Ising model on the Cairo pentagonal lattice, with J₁, J₂, J₃, W and h

The infinite Cairo pentagonal lattice has sites (0,0), (4,4) of type A and (1,−3), (−3,−1), (3,1), (−1,3) of type B, repeated with periods (8,0) and (0,8), with metric R² = x² + y². Each site has a spin σ = ±1, and H = Σ J σᵢσⱼ + Σ W σᵢσⱼσₖ − Σ h σᵢ, counting each pair once, with couplings labelled by symmetry class. W acts on every image of the triangle (5,−1), (0,0), (3,1) (4/3 per site).

class | R² | example | pairs per site
1 | 8 | (5,−1) to (3,1), B–B | 1/3
2 | 10 | (0,0) to (3,1), A–B | 4/3
3 | 20 | (3,1) to (−1,3), B–B | 4/3

Bound the ground-state energy per site, E₀, for (J₁, J₂, J₃, W, h) = (5, 3, 1, 1, 7), (−5, 1, 1, −1, 1) and (20, 3, 3, −4, 15).

With spatial averages M = ⟨σ⟩, C = ⟨σᵢσⱼ⟩ and T = ⟨σᵢσⱼσₖ⟩, the energy per site is E = (1/3)J₁C₁ + (4/3)J₂C₂ + (4/3)J₃C₃ + (4/3)WT − (1/3)hM_A − (2/3)hM_B. An inequality that holds in every state of a small cluster can be averaged over all the cluster's symmetry images. That makes it a linear constraint on these moments in any configuration, periodic or not. Below, a, b, c, … are the values on a cluster's sites, in order, and brackets give the classes of their pairs. Each step adds a constraint that the last optimum violates, and minimizes E again. The steps were picked from a wider search, with the final certificate known.

For (5, 3, 1, 1, 7), E = −(7/3)M_A − (14/3)M_B + (5/3)C₁ + 4C₂ + (4/3)C₃ + (4/3)T. Term by term, E ≥ −46/3 at the moments (M_A, M_B, C₁, C₂, C₃, T) = (1, 1, −1, −1, −1, −1).
On the pair a (0,0), b (3,1) [types AB; in class 2], L₁ = ⟨(1−a)(1−b)⟩ = 1 − M_A − M_B + C₂ ≥ 0. It was −2 at the last optimum; now linear programming gives E ≥ −32/3 at (−1, 1, −1, −1, −1, −1).
On (5,−1), (3,1) [types BB; in class 1], L₂ = ⟨(1−a)(1−b)⟩ = 1 − 2M_B + C₁ ≥ 0. It was −2; now E ≥ −25/3 at (0, 0, −1, −1, −1, −1).
On the right triangle a (0,0), b (3,1), c (−1,3) [types ABB; ab, ac in class 2; bc in 3], ⟨(a+b+c)²⟩ = 3 + 4C₂ + 2C₃ ≥ 1, as the sum is odd, so L₃ = 1 + 2C₂ + C₃ ≥ 0. It was −2; now E ≥ −20/3 at (1, 0, −1, 0, −1, −1).
On (3,1), (−1,3), (1,5) [types BBB; bc in 1; ab, ac in 3], (a+b+c)² ≥ 1 gives L₄ = 1 + C₁ + 2C₃ ≥ 0. It was −2; now E ≥ −37/6 at (1/2, 0, −1, −1/2, 0, −1).
On (5,−1), (0,0), (3,1) [types BAB; bc in class 2; abc in T], ⟨(1+a)(1−b)(1−c) + (1+a)(1+b)(1+c)⟩ = 2 + 2M_B + 2C₂ + 2T, so L₅ = 1 + M_B + C₂ + T ≥ 0. It was −1/2; now E ≥ −6 at (1/3, 1/3, −1/3, −1/3, −1/3, −1).
On a (0,0), b (3,1), c (−1,3), d (1,5) [types ABBB], add these lines, whose means follow the arrows:
  −a → −M_A
  −(b + c) → −2M_B
  ab + ac → 2C₂
  bc + bd → 2C₃
  acd → T
Over 2⁴ states the least sum is −2, so L₆ = 2 − M_A − 2M_B + 2C₂ + 2C₃ + T ≥ 0. It was −4/3; now E ≥ −11/2 at (1/2, 0, −1, −1/2, 0, −1/2).
The certificate is E + 11/2 = (7/4)L₁ + (5/4)L₂ + (1/6)L₃ + (3/4)L₅ + (7/12)L₆ + (5/12)(1 + C₁), in which no term is negative. From above, a search of periodic cells suggests σ = −1 only at (1,−3), (5,−1), (−5,1), (−1,3), (4,4), with periods (8,8), (8,−8) (12-site cell). Per cell 4 of 4, 12 of 16 and 8 of 16 pairs are antiparallel, which matches the optimum, so E₀ = −11/2.
Relative to the ordering energy (a uniformly random configuration’s energy minus this one’s), 11/2, the gap went 179%, 94%, 52%, 21%, 12%, 9.1%, 0, and dropping one constraint reopens it to 37% (L₁), 45% (L₂), 3.0% (L₃), 9.1% (L₅) or 9.1% (L₆). For general couplings the multipliers are (4J₂ − 8J₃ − 4W + 3h)/12 on L₁, (4J₂ − 8J₃ + 4W + h)/12 on L₂, (4J₂ − 4W − h)/6 on L₃, (4J₂ − 8J₃ + 12W − h)/12 on L₅, (8J₃ + 4W + h − 4J₂)/12 on L₆ and (4J₁ − 4J₂ + 8J₃ − 4W − h)/12 on (1 + C₁). Varying h alone, the proof holds for 0 ≤ h ≤ 8. Above 8 the structure is beaten by σ = −1 only where x ≡ 1 mod 4 (6-site cell), with moments (1, 0, −1, 0, 0, −1).

For (−5, 1, 1, −1, 1), E = −(1/3)M_A − (2/3)M_B − (5/3)C₁ + (4/3)C₂ + (4/3)C₃ − (4/3)T. With L₁ to L₆, E ≥ −14/3 at (1, 0, 1, 0, −1, 1).
The certificate is E + 14/3 = (1/3)L₃ + (1/3)L₆ + (5/3)(1 − C₁) + (1/3)(1 + C₃) + (5/3)(1 − T). Take σ = −1 only where x − y ≡ 2 mod 4 (6-site cell). Per cell 0 of 2, 4 of 8 and 8 of 8 pairs are antiparallel, which matches the optimum, so E₀ = −14/3.
Relative to the ordering energy, 14/3, dropping one constraint reopens the gap to 14% (L₃) or 7.1% (L₆). For general couplings the multipliers are 0 on L₁, (2J₂ − h)/3 on L₃, h/3 on L₆, −J₁/3 on (1 − C₁), (4J₃ − 2J₂ − h)/3 on (1 + C₃) and (h − 4W)/3 on (1 − T). Varying J₃ alone, the proof holds for J₃ ≥ 3/4.

For (20, 3, 3, −4, 15), E = −5M_A − 10M_B + (20/3)C₁ + 4C₂ + 4C₃ − (16/3)T. With L₁ to L₆, E ≥ −17 at (1, 0, −1, 0, 0, 1).
On (5,−1), (0,0), (3,1) [types BAB; ac in class 1; abc in T], ⟨(1−a)(1−b)(1−c) + (1+a)(1−b)(1+c)⟩ = 2 − 2M_A + 2C₁ − 2T, so L₇ = 1 − M_A + C₁ − T ≥ 0. It was −2; now E ≥ −71/5 at (1/5, 3/5, 1/5, −1/5, −3/5, 1).
On a (5,−1), b (0,0), c (3,1), d (−1,3), e (1,5) [types BABBB], add:
  −2b → −2M_A
  −d − 2(a + c) − 3e → −8M_B
  2(ac + de) → 4C₁
  2bd → 2C₂
  2ce → 2C₃
  ae − ad → 0, in a further class 7, with R² = 52
  −2(abc + bde) → −4T
Over 2⁵ states the least sum is −6, so L₈ = 3 − M_A − 4M_B + 2C₁ + C₂ + C₃ − 2T ≥ 0. It was −2; now E ≥ −52/5 at (2/5, 1/5, −3/5, −2/5, −1/5, 0).
On a (5,−1), b (0,0), c (8,0), d (3,1), e (4,4) [types BAABA], add:
  −(b + c + e) → −3M_A
  −2(a + d) → −4M_B
  2ad → 2C₁
  2de + ac + bd → 4C₂
  be − ce → 0, in a further class 5, with R² = 32
  −(abd + acd + ade) → −3T
Over 2⁵ states the least sum is −4, so L₉ = 4 − 3M_A − 4M_B + 2C₁ + 4C₂ − 3T ≥ 0. It was −4/5; now E ≥ −92/9 at (2/3, 1/3, −1/3, 0, −1/3, 0).
On a (1,−3), b (−3,−1), c (0,0), d (−5,1), e (3,1), f (−1,3), g (1,5) [types BBABBBB], add:
  −2c → −2M_A
  −(a + b + d + e + f + g) → −6M_B
  2fg + bd → 3C₁
  ac + bc → 2C₂
  ae + df + ef + eg → 4C₃
  dg − ad → 0, in class 7
  −(bcd + cfg) → −2T
Over 2⁷ states the least sum is −5, so L₁₀ = 5 − 2M_A − 6M_B + 3C₁ + 2C₂ + 4C₃ − 2T ≥ 0. It was −2/3; now E ≥ −29/3 at (1/5, 1/5, −3/5, −1/5, −1/5, 1/5).
The certificate is E + 29/3 = (5/6)L₂ + (1/6)L₄ + (3/2)L₇ + (1/3)L₈ + (1/2)L₉ + (5/6)L₁₀. Take σ = −1 only where y ≡ 0, 1 mod 5 (30-site cell). Per cell 8 of 10, 24 of 40 and 24 of 40 pairs are antiparallel, which matches the optimum, so E₀ = −29/3.
Relative to the ordering energy, 29/3, the gap went 76%, 47%, 7.6%, 5.7%, 0, and dropping one constraint reopens it to 6.0% (L₂), 0.53% (L₄), 15% (L₇), 2.8% (L₈), 5.1% (L₉) or 5.7% (L₁₀). The simpler choice of σ = −1 only where y ≡ 0, 5, 11, 15 mod 16 (12-site cell) has moments (1/2, 1/4, −1/2, 0, −1/4, 0), so the certificate's nonzero terms are L₈ = 1/4 and L₉ = 1/2, and it lies (1/3)·(1/4) + (1/2)·(1/2) = 1/3 above the lower bound.

The searches whose results were kept took 0.7 s.